Deep tunnelling of CD₃ in methylphosphine

The CD₃ group of methylphosphine (SMILES CP) turns about its C–P bond. In cm⁻¹, on 2π-periodic functions,

H = −6.93 d²/dφ² + V, V = 706(1 − cos 3φ)/2 − 6(1 − cos 6φ)/2.

V was fitted to MP2/def2-TZVPP energies along a relaxed scan, and F = 6.93 comes from the reduced moment of inertia; the rounded numbers define H.

The ground state, of energy E₀, has period 2π/3. The lowest level whose state gains a phase exp(2πi/3) over that angle lies higher by δ. Bound δ without subtracting two energies. All claims are about this model, not about experiment.

Bounds on E₀, δ and the integrals M and R are rounded outwards (lower ones down, upper ones up), but the tabulated q± and ψ± to the nearest. Ratios, percentages and bounds on δ come from the printed numbers.

Put θ = 3φ, let ψ be the ground state, and write M = ∫ψ² dθ and R = ∫ψ⁻² dθ over one period. Write the other state as fψ, with f(θ + 2π) = exp(2πi/3)f(θ). Then δ = min 62.37∫ψ²|f′|²/∫ψ²|f|². Over any period f changes by √3|f|, so by Cauchy–Schwarz 3|f|² ≤ R∫ψ²|f′|², and δ ≥ 187.11/(MR). Since 4·6 < 706, V rises all the way from θ = 0 to π, and ψ falls. Now try f = 1 + (exp(2πi/3) − 1)t, with t(θ) = R⁻¹∫₀^θ ψ⁻². It has |f|² = 1 − 3t(1 − t), and ψ²t ≤ θ/R up to π, so ∫ψ²|f|² ≥ M − 3π²/R and δ ≤ 187.11/(MR − 3π²).

A rough E₀ is enough. With c = cos θ, exp(1.53c) has local energy 200.9981 − 257.5739c + 152.0019c² ≥ 91.8, which is Barta's lower bound. The state cos^6(θ/2) has ⟨c⟩ = 6/7 and energy 62.37·6²/44 + 706/14 − 6·13/(7·8) ≈ 51.03 + 50.43 − 1.39. So 91.8 ≤ E₀ ≤ 100.1.

Start at the barrier top with ψ = 1, ψ′ = 0, and follow ψ″ = qψ, q = (V − E₀)/62.37, into the well. By Sturm's comparison a larger q makes ψ larger. On 4 steps of 45°, use q₊ = (max V − 91.8)/62.37 or q₋ = (min V − 100.1)/62.37, with values of ψ± at each step's end:

θ | V | q₋ | q₊ | ψ₋ | ψ₊
180° to 135° | 706.0 to 599.6 | 8.009 | 9.848 | 4.67 | 5.92
135° to 90° | 599.6 to 347.0 | 3.959 | 8.142 | 26.4 | 58.0
90° to 45° | 347.0 to 100.4 | 0.004671 | 4.092 | 68.4 | 340
45° to 0° | 100.4 to 0.0 | −1.605 | 0.1377 | held | 911

The first entries are cosh(2.830π/4) and cosh(3.138π/4). ψ₋ is held constant from the step on which it would turn down, since the true ψ keeps rising. Integrating exactly, M ≤ 2∫ψ₊² ≤ 703000 and R ≤ 2∫ψ₋⁻² ≤ 0.711, which already proves δ ≥ 0.000374 cm⁻¹. The table refines the steps, and its starred rows use 99.432 ≤ E₀ ≤ 99.434, from 9 plane waves and a Schur complement.

steps | M | R | δ | upper/lower | time
4 | [11400, 703000] | [0.637, 0.711] | [0.000374, 0.0259] | 69 | <1 ms
20 | [75300, 191000] | [0.640, 0.651] | [0.00150, 0.00389] | 2.6 | 1 ms
100 | [103000, 142000] | [0.6419, 0.6476] | [0.00203, 0.00284] | 1.40 | 5 ms
500 | [109000, 134000] | [0.6423, 0.6471] | [0.00215, 0.00268] | 1.25 | 30 ms
2500 | [111000, 132000] | [0.6424, 0.6471] | [0.00219, 0.00263] | 1.20 | 200 ms
2500* | [112700, 113410] | [0.646593, 0.646637] | [0.002551, 0.002569] | 1.0071 | 200 ms
20000* | [113011, 113103] | [0.6466116, 0.6466180] | [0.0025584, 0.0025616] | 1.0013 | 1.3 s

At 2500 steps the rough E₀ accounts for 96% of ln(upper/lower). In the end E₀ is known to 0.002 cm⁻¹ and δ to 3.2×10⁻⁶, or 0.13% of itself; subtraction would need both levels to 9 digits (uncertified, it gives 0.0025596). Half a tunnelling period of the CD₃ group in methylphosphine is about 6.5×10⁻⁹ s. Mathieu's deep-well formula 374.22·√(2/π)·s^(3/4)·exp(−4√s), with s = 706/62.37 ≈ 11.3195 and the term −6(1 − cos 6φ)/2 ignored, gives 0.00264, or 1.03 times the lower bound.

Gaps and ratios use the printed bounds unless stated. Intermediate decimals and uncertified values are each rounded from full precision. The final bounds are the row with 20000 steps, and the worked staircase is the first row.